Quantum Max Cut on a 4-regular graph with 13 vertices and 26 edges, with weights

On 13 qubits, hᵢⱼ = (1 − SWAPᵢⱼ)/2 projects on a singlet. Bound the top eigenvalue λ of Σ w hᵢⱼ over the 26 edges:
w = 3 on 1–8, 1–9, 2–3, 3–4, 10–13
w = 2 on 1–2, 2–13, 3–9, 4–5, 4–8, 6–12, 6–13, 7–8, 9–10, 10–11, 10–12, 11–12, 12–13
w = 1 on 1–7, 2–4, 3–5, 5–6, 5–11, 6–7, 7–11, 8–9

Bounds are rounded outwards (lower ones down, upper ones up). Percentages come from the printed bounds, and the share of λ that the matching achieves is rounded down.

Any state's score bounds λ from below. A maximum cut, {1,3,5,7,12,13} | {2,4,6,8,9,10,11}, misses 1–7, 2–4, 3–5, 4–8, 8–9, 9–10, 10–11, 12–13, and scores 37/2 as a product state. Singlets on the matching 1–9, 2–3, 4–5, 6–12, 7–8, 10–13 leave 1/4 on the other edges, and score 15 + 34/4 = 23.5.

From above, a star of d edges has Σh ≤ (d+1)/2, so the positive parts of 2⟨h⟩ − 1 form a fractional matching. Its dual, yᵢ + yⱼ ≥ w with y = 5/2 on {1,3}, 3/2 on {5,8,10,12,13} and 1/2 on {2,4,6,7,9,11}, gives λ ≤ (49 + 15.5)/2 = 32.25.

Squares of Hermitian operators are nonnegative, and expand by h² = h and {hᵢⱼ, hᵢₖ} = (hᵢⱼ + hᵢₖ − hⱼₖ)/2. Images are under (1 3)(2 9)(4 8)(5 7)(6 11)(10 13).
  (8 − 4h₁,₂ − 3h₁,₈ − 5h₁,₉)² = 64 − 32h₁,₂ − 25.5h₁,₈ − 37.5h₁,₉ − 6h₂,₈ − 10h₂,₉ − 7.5h₈,₉, weight 3, 2 images
  (2 − (h₁,₂ + h₂,₃ + h₂,₁₃))² = 4 − 2(h₁,₂ + h₂,₃ + h₂,₁₃) − 0.5(h₁,₃ + h₁,₁₃ + h₃,₁₃), weight 60, 2 images
  (3 − (h₅,₆ + h₆,₇ + h₆,₁₃) − 2h₆,₁₂)² = 9 − 3(h₅,₆ + h₆,₇ + h₆,₁₃) − 5h₆,₁₂ − 0.5(h₅,₇ + h₅,₁₃ + h₇,₁₃) − (h₅,₁₂ + h₇,₁₂ + h₁₂,₁₃), weight 36, 2 images
  (6 − 2h₁,₈ − 3h₄,₈ − 4h₇,₈)² = 36 − 13h₁,₈ − 18h₄,₈ − 22h₇,₈ − 3h₁,₄ − 4h₁,₇ − 6h₄,₇, weight 6, 2 images
  (7 − 2(h₂,₁₃ + h₆,₁₃) − 4h₁₀,₁₃ − 3h₁₂,₁₃)² = 49 − 15(h₂,₁₃ + h₆,₁₃) − 26h₁₀,₁₃ − 21h₁₂,₁₃ − 2h₂,₆ − 4(h₂,₁₀ + h₆,₁₀) − 3(h₂,₁₂ + h₆,₁₂) − 6h₁₀,₁₂, weight 6, 2 images
  (3 − 2(h₁,₇ + h₁,₈ + h₇,₈))² = 9 − 6(h₁,₇ + h₁,₈ + h₇,₈), weight 14, 2 images
  (3 − 2(h₁,₈ + h₁,₉ + h₈,₉))² = 9 − 6(h₁,₈ + h₁,₉ + h₈,₉), weight 15, 2 images
  (3 − 2(h₆,₁₂ + h₆,₁₃ + h₁₂,₁₃))² = 9 − 6(h₆,₁₂ + h₆,₁₃ + h₁₂,₁₃), weight 3, 2 images
The weighted sum is ≥ 0, with constant 2×3×64 + 2×60×4 + 2×36×9 + 2×6×36 + 2×6×49 + 2×14×9 + 2×15×9 + 2×3×9 = 3108. Dropping non-edges, each coefficient of −h should reach 108w:
  1–2, 3–9: 3×32 + 60×2 = 216
  1–7, 3–5: 6×4 + 14×6 = 108
  1–8, 3–4: 3×25.5 + 6×13 + 14×6 + 15×6 = 328.5
  1–9, 2–3: 3×37.5 + 60×2 + 15×6 = 322.5, short by 1.5 each
  2–4, 8–9: 3×7.5 + 15×6 = 112.5
  2–13, 9–10: 60×2 + 6×15 = 210, short by 6 each
  4–5, 7–8: 6×22 + 14×6 = 216
  4–8: 2×6×18 = 216
  5–6, 7–11: 36×3 = 108
  5–11, 6–7: 36×3 = 108
  6–12, 11–12: 36×5 + 6×3 + 3×6 = 216
  6–13, 10–11: 36×3 + 6×15 + 3×6 = 216
  10–12, 12–13: 36×1 + 6×6 + 6×21 + 3×6 = 216
  10–13: 2×6×26 = 312, short by 12
Since h ≤ 1, λ ≤ (3108 + 27)/108 < 29.0278.

Diagonalization certifies 25.7602 ≤ λ ≤ 25.7603. Measured from the lower end, the stars are 25% off and these squares 13%. At level k of a hierarchy, a semidefinite program finds the best sum of squares of degree-k polynomials in Paulis or swaps:
  Pauli level 1 (42 moments): λ ≤ 34.8486, 35% off
  swap level 1 (1137 moments, 0.7 s): λ ≤ 26.9783, 4.7% off
  Pauli level 2 (1137 moments, 2 s): λ ≤ 26.2818, 2.0% off

Uncertified ⟨h⟩ at swap level 1 (in brackets, the top eigenstate), for one edge of each symmetry class: 0.57 (0.58) on 1–2, 0.20 (0.14) on 1–7, 0.56 (0.42) on 1–8, 0.72 (0.82) on 1–9, 0.19 (0.16) on 2–4, 0.54 (0.32) on 2–13, 0.70 (0.88) on 4–5, 0.56 (0.36) on 4–8, 0.54 (0.41) on 5–6, 0.55 (0.41) on 5–11, 0.65 (0.71) on 6–12, 0.46 (0.37) on 6–13, 0.33 (0.28) on 10–12, 0.73 (0.92) on 10–13. The relaxation puts 24.306 on the 78 pairs within {1…13}, where a total spin ≥ 1/2 allows (13 − 1)(13 + 3)/8 = 24. That constraint alone gives 26.8122, closing 14% of the gap.

By the printed squares alone, the matching achieves 23.5/29.0278 ≥ 80.9% of λ.